Lower bounds from spin-reflection positivity for [6]dendralene in the Hubbard model

The molecule is C₁₂H₁₄, with the SMILES C=CC(=C)C(=C)C(=C)C(=C)C=C. Its 12 carbons, numbered in that order, have one π orbital each, and the 11 bonds are 1–2–3–4, 5–6, 7–8, 9–10, 11–12, 3–5, 5–7, 7–9 and 9–11. The Hamiltonian is H = −t Σ hᵢⱼ + U Σ nᵢ↑nᵢ↓, where hᵢⱼ = Σσ (c†ᵢσ cⱼσ + h.c.) hops along a bond. Here t = 1 and U = 1.5, so energies are in units of t.

E(M) is the lowest energy of this finite lattice model with 12 π electrons and Sᶻ = M, that is, with total spin at least M. We certify these energies and the spin gap.

Bounds are rounded outwards (lower ones down, upper ones up), unless marked ≈. Differences and percentages come from the printed numbers, and errors marked < are rounded up.

Atoms 1, 3, 6, 7, 10 and 11 form one sublattice, against six in the other, and we start from half the difference, M = 0. Exchange particles and holes for the down spins, with a sign on one sublattice. A state becomes a 924×924 matrix W, indexed by the occupations a of six up electrons and b of six down holes. H acts as L(W) = TW + WT + D∘W, where T is the spinless hopping, ∘ multiplies entries, and D(a, b) = 9 − 1.5a·b. The cross term is minus a Gram matrix.

Replacing a Hermitian W by |W| can't raise that term and changes no other, so some lowest state has W₀ ⪰ 0 (Lieb). If W ≻ 0 and L(W) ⪰ eW, then E(0) tr(W₀W) = tr(W₀L(W)) ≥ e tr(W₀W). This matrix form of Barta's bound needs only 924×924 factorizations for 853,776 amplitudes. The Hückel levels are ±2.247, ±1.802, ±1.247, ±0.802, ±0.555 and ±0.445. W = 1 has L(W) = 2T, so the lowest six give e ≈ 2×(−7.098) = −14.196. The best determinant found gives −9.69566 and a converged Lanczos vector −10.34902. Errors below are measured from the latter, as shares of the correlation energy between the two, 0.65336.

The matrix exp(−βT) is a projected spin-density-wave state, and multiplying its entries by exp(−gD), a Gutzwiller factor, keeps it positive. With tr W² = 1 and δ = 10⁻⁷ added to the diagonal, the largest e and the Rayleigh quotient bracket E(0) (a dash is below −100):

β | g = 0 | g = 0.05 | g = 0.1 | g = 0.2 | g = 0.3
0.3 | [−12.1, −5.7] | [−12.2, −5.4] | [−12.3, −5.1] | [−12.5, −4.6] | [−12.7, −4.0]
0.5 | [−11.27, −7.7] | [−11.4, −7.5] | [−11.6, −7.2] | [−11.8, −6.7] | [−12.0, −6.0]
0.7 | [−13.5, −8.8] | [−10.95, −8.6] | [−11.06, −8.5] | [−11.31, −8.0] | [−11.6, −7.4]
1.5 | [–, −9.84] | [−38, −9.96] | [−17.6, −10.03] | [−10.57, −9.97] | [−10.84, −9.70]
3 | [–, −9.78] | [−59, −10.00] | [−31, −10.16] | [−16.6, −10.288] | [−13.9, −10.17]
10 | [–, −9.69] | [–, −9.93] | [–, −10.10] | [−84, −10.256] | [−67, −10.16]

The best lower bound here, at β = 1.5 and g = 0.2, errs by 34%, and the best upper bound, at β = 3 and g = 0.2, by 9.3%. The latter state's own lower bound is worse than that of W = 1. Lanczos vectors grown from W = 1 needn't be positive, so δ is tuned for their lower bounds.

steps | least eigenvalue of W | δ | E(0) ≥ | error | E(0) ≤ | error
4 | −0.04 | 0.1 | −12.19 | 282% | −7.904 | 374%
8 | −0.02 | 0.1 | −10.85 | 77% | −9.974 | 57%
12 | −0.008 | 0.1 | −11.74 | 213% | −10.335 | 2.1%
16 | −8×10⁻⁴ | 0.01 | −11.72 | 210% | −10.34866 | 0.055%
24 | −7×10⁻⁶ | 3×10⁻⁵ | −10.426 | 12% | −10.34902 | <0.002%

After 72 Lanczos steps, W's eigenvalues begin 0.911, 0.213, 0.192, 0.162 and 0.135, and 82 of the 924 are below 10⁻⁷. With δ = 10⁻⁹ it proves −10.34904 ≤ E(0) ≤ −10.34902, in 11 s. Other sectors go the same way.

M | size of W | free electrons | E(M) ≥ | E(M) ≤ | E(M) − E(M − 1)
0 | 924 | −14.196 | −10.3491 | −10.3490 | –
1 | 792 | −13.306 | −9.6923 | −9.6922 | [0.6567, 0.6569]
2 | 495 | −12.196 | −8.9210 | −8.9209 | [0.7712, 0.7714]
3 | 220 | −10.592 | −7.8261 | −7.8260 | [1.0948, 1.0950]
4 | 66 | −8.098 | −6.0447 | −6.0446 | [1.7813, 1.7815]
5 | 12 | −4.494 | −3.3401 | −3.3400 | [2.7045, 2.7047]
6 | 1 | 0.000 | 0.0000 | 0.0000 | [3.3400, 3.3401]

So the ground state is a singlet, and the lowest state of higher spin is 0.6567 to 0.6569 above it, against 0.890 for free electrons.